Two coupled potential curves

(a) A particle on the line with two internal states has H = −d²/dx² + [[V₁, C], [C, V₂]] (ħ²/2m = 1), with V₁ = x² + 2x, V₂ = x² − 2x + 1 and C = 3. Enclose its lowest energy E₀.
(b) As in (a), with V₂ = x² − 2x + 2.

Bounds are rounded outwards (lower ones down, upper ones up). Gaps and percentages come from the rounded numbers as printed.

(a) Each channel obeys −d²/dx² ≥ W′ − W² with a W of its own. So with Uᵢ = Vᵢ + Wᵢ′ − Wᵢ², H ≥ E if U₁ > E and (U₁ − E)(U₂ − E) ≥ C² everywhere.

The uncoupled oscillators' W₁ = x + 1 and W₂ = x − 1 give the constants 0 and 1, so E₀ ≥ 1/2 − √((1/2)² + 9) = 1/2 − √37/2 > −2.542.

Take W₁ = W₂ = 2x/3 + 1/6, and E = −61/30. Then
  U₁ − E = 5x²/9 + 16x/9 + 481/180 = (5/9)(x + 8/5)² + 5/4
  U₂ − E = 5x²/9 − 20x/9 + 661/180
  (U₁ − E)(U₂ − E) − C² = 25x⁴/81 − 20x³/81 − 23x²/54 + 239x/405 + 26341/32400 = (x + 1)²[(25/81)(x − 7/5)² + 5/36] + (1/4)(x − 1/15)² + 49/720
so E₀ ≥ −61/30 > −2.034.

Upper bound. Put exp(−a(x − bᵢ)²/2) in channel i, with overlap exp(−a(b₁ − b₂)²/4). For a = 4/5, b₁ = −2/5 and b₂ = 1/5, the channels' energies are 2/5 + 5/8 − 16/25 = 77/200 and 2/5 + 5/8 + 16/25 = 333/200, and their coupling is 3e^(−9/125). So E₀ ≤ 41/40 − √((16/25)² + 9e^(−18/125)) < −1.839.

So −2.034 ≤ E₀ ≤ −1.839, a gap of 26% of the height above the lower adiabatic curve's minimum (0.764). Numerically (uncertified) E₀ ≈ −1.8452. On the same scale the lower bounds −2.542 and −2.034 miss it by 91% and 25%, and the upper by 0.81%.

(b) The uncoupled oscillators' W₁ = x + 1 and W₂ = x − 1 give the constants 0 and 2, so E₀ ≥ 1 − √(1² + 9) = 1 − √10 > −2.1623.

Take W₁ = W₂ = 2x/3 + 1/3, and E = −7/4. Then
  U₁ − E = 5x²/9 + 14x/9 + 83/36 = (5/9)(x + 7/5)² + 73/60
  U₂ − E = 5x²/9 − 22x/9 + 155/36
  (U₁ − E)(U₂ − E) − C² = 25x⁴/81 − 40x³/81 − 7x²/54 + 86x/81 + 1201/1296 = (25/81)(x² − 4x/5 − 6/5)² + (67/162)(x + 38/67)² + 30323/86832
so E₀ ≥ −7/4 = −1.75.

For a = 4/5, b₁ = −3/5 and b₂ = 0, the channels' energies are 2/5 + 5/8 − 21/25 = 37/200 and 2/5 + 5/8 + 2 = 121/40, and their coupling is 3e^(−9/125). So E₀ ≤ 321/200 − √((71/50)² + 9e^(−18/125)) < −1.5269.

So −1.7500 ≤ E₀ ≤ −1.5269, a gap of 27% of the height above the lower adiabatic curve's minimum (0.828). Numerically (uncertified) E₀ ≈ −1.53226. On the same scale the lower bounds −2.1623 and −1.7500 miss it by 76% and 26%, and the upper by 0.65%.